A particle in a convex triangle

The vertices are A(0, 0), B(7, 0) and C(1, 2). Bound the lowest eigenvalue λ of the continuum −∇² with hard walls.

Bounds are rounded outwards (lower ones down, upper ones up), and mean energies are rounded up. Gaps come from the printed bounds.

Each side has a linear function d that vanishes on it, and a point's distance from it is d/|∇d|.

side | function | length | value at (3/2, 1) | length/distance
AB | d₁ = y | 7 | 1 | 7
BC | d₂ = 7 − x − 3y | 2√10 | 5/2 | 8
CA | d₃ = 2x − y | √5 | 2 | 5/2

The area is S = 7, the perimeter P = 15.561, and the last column adds up to Q = 17.500. As 7d₁ + 2d₂ + d₃ = 14, the inradius is R ≤ 14/(7 + 2√10 + √5) ≤ 0.8998. With j = 2.4048255… the first zero of J₀, the classical inequalities for convex regions give:

name | inequality | bound
Hersch | λ ≥ (π/2R)² | 3.047
Makai | λ ≥ (πP/4S)² | 3.048
Faber–Krahn | λ ≥ πj²/S | 2.595
Pólya–Szegő | λ ≤ j²Q/2S | 7.229
Pólya | λ ≤ (πP/2S)² | 12.20

Next, |∇ψ|² = (1/5)(∂xψ − 2∂yψ)² + (1/5)(2∂xψ + ∂yψ)². The longest chords in these directions are 1×(1, −2) (between C and (2, 0)) and (7/5)×(2, 1) (between A and (14/5, 7/5)). On a chord t×v, the squared derivative along v costs at least π²/t², so λ ≥ π²(1/5 + 5/49) ≥ 2.981.

Barta's bound is the infimum of −∇²φ/φ for a positive φ. With φ = d₁ d₂^0.9 d₃^0.8 that ratio is

0.9/d₂² + 0.8/d₃² + 5.4/(d₁d₂) + 1.6/(d₁d₃) − 1.44/(d₂d₃).

Exact Bernstein coefficients on 21 triangles show it to be at least 3.01. At (1.5, 1), where d = (1, 2.5, 2), it is 3.016. This bound is below Makai's.

Crouzeix–Raviart elements prove λ₂ ≥ 7.58, so Temple's bound is mean − variance/(7.58 − mean). The trial states are d₁d₂d₃ times a polynomial. The mean energy and variance below belong to the polynomial that is best for Temple, and Rayleigh's upper bound has its own.

degree | terms | mean | variance | Temple | Rayleigh | gap/Rayleigh | time
0 | 1 | 6.715 | 43.0 | no bound | 6.715 | – | 4 ms
1 | 3 | 5.144 | 8.30 | 1.736 | 5.026 | 65% | 4 ms
2 | 6 | 4.976 | 2.716 | 3.932 | 4.860 | 19% | 6 ms
4 | 15 | 4.7624 | 0.202 | 4.690 | 4.722 | 0.68% | 10 ms
6 | 28 | 4.7417 | 0.0793 | 4.7137 | 4.7181 | 0.093% | 20 ms
8 | 45 | 4.7192 | 0.0081 | 4.7163 | 4.7178 | 0.032% | 20 ms

Lehmann–Goerisch with 446 quintic finite-element functions gives 4.717688 ≤ λ ≤ 4.717690. At C, with 98.1°, ψ grows as r^1.83, but these polynomials as r².